A spin-4 Bose gas with collision energies 0, 2, 2, 3, 5: bounds for all particle numbers

N bosons of spin f = 4 share one spatial mode, so each has 9 states. With n_F the number of pairs of total spin F = 0, 2, 4, 6, 8,
H = 2 n₂ + 2 n₄ + 3 n₆ + 5 n₈.
Bound the ground-state energy E_N for every N, and the energy per pair e = lim 2E_N/N².

Bounds are rounded outwards (lower ones down, upper ones up).

The energy per pair is linear in the fractions x_F of pairs with each F, and any condensate bounds it from above. In one Zeeman state the x_F are squared Clebsch–Gordan coefficients, and the energies are about 5 for |4⟩, 4.067 for |3⟩, 3.547 for |2⟩, 3.387 for |1⟩ and 3.122 for |0⟩. The lowest has x = (1/9, 100/693, 162/1001, 20/99, 490/1287). Among all superpositions of two Zeeman states, the following have the two lowest interior minima. The state √p |3⟩ + √(1 − p) |−3⟩ has at most (61/15) p² + (61/15) (1 − p)² + 3.75463 p(1 − p), which is at most 2.972 at p = 1/2. The state √p |2⟩ + √(1 − p) |−2⟩ has at most (2536/715) p² + (2536/715) (1 − p)² + 4.8199 p(1 − p), which is at most 2.979 at p = 1/2. Varying all 9 amplitudes gives e ≤ 2.952, with x ≈ (0.11111, 0, 0.22844, 0.40404, 0.25641).

For k = 1, …, 8, the rank-k multipole's square, N + 2 Σ R_k(F) n_F with the 6j symbol R_k(F) = 9{4 4 F; 4 4 k}, isn't negative. So G_k = Σ R_k(F) x_F ≥ −1/(N − 1), which tends to 0. Minimizing over the x_F under such conditions bounds e from below. Start from e ≥ 0 at x₀ = 1, and each time impose the violated one that gains most.
1. G₁ = (−20 x₀ − 17 x₂ − 10 x₄ + x₆ + 16 x₈)/20 is −1 there. Imposing G₁ ≥ 0 gives e ≥ 2.777, at x₀ = 4/9 and x₈ = 5/9. In its place, G₇ (which was −1.0) would give 1.437, G₅ (which was −1.0) would give 1.396 and G₃ (which was −1.0) would give 1.356.
2. G₃ = (−770 x₀ − 167 x₂ + 365 x₄ − 119 x₆ + 196 x₈)/770 is −10/33 there. Imposing G₃ ≥ 0 gives e ≥ 2.942, at x₀ = 1/4, x₄ = 7/26 and x₈ = 25/52. In its place, G₇ (which was −0.44) would give 2.856 and G₅ (which was −0.43) would give 2.821.
3. G₅ = (−572 x₀ + 247 x₂ − 166 x₄ + 241 x₆ + 16 x₈)/572 is −0.315 there. Imposing G₅ ≥ 0 gives e ≥ 2.951, at x₀ = 1/9, x₄ = 98/429, x₆ = 40/99 and x₈ = 10/39. In its place, G₇ (which was −0.14) would give 2.951.
All 8 now hold. As Σ x_F = 1,
2 x₂ + 2 x₄ + 3 x₆ + 5 x₈ = 422/143 + (20513/8580) G₁ + (623/1170) G₃ + (1/36) G₅ + (77/65) x₂,
so for every N, (422/143) N(N − 1) − (422/143) N ≤ 2E_N ≤ 2.952 N(N − 1).

Before rounding, the two sides agree within 10⁻⁵, so no condensate beats the best one found by more than that, while the mean over all pair states is 152/45. Unrounded, the best condensate has G₁ ≈ 0, G₂ ≈ 0, G₃ ≈ 0, G₄ ≈ 0.23, G₅ ≈ 0, G₆ ≈ 0.28, G₇ ≈ 0, G₈ ≈ 0.14.

At finite N, the bounds on E_N are:
N | ≥ (same certificate) | ≥ (linear program at this N) | ≤ (diagonalization) | ≤ (condensate)
6 | 35.4 | 35.4 | 35.7 | 44.3
8 | 70.8 | 70.8 | 71.3 | 82.7
9 | 92.9 | 92.9 | 94.6 | 106.3
12 | 177.0 | 177.0 | 178.1 | 194.9
16 | 330.5 | 330.5 | 332.2 | 354.3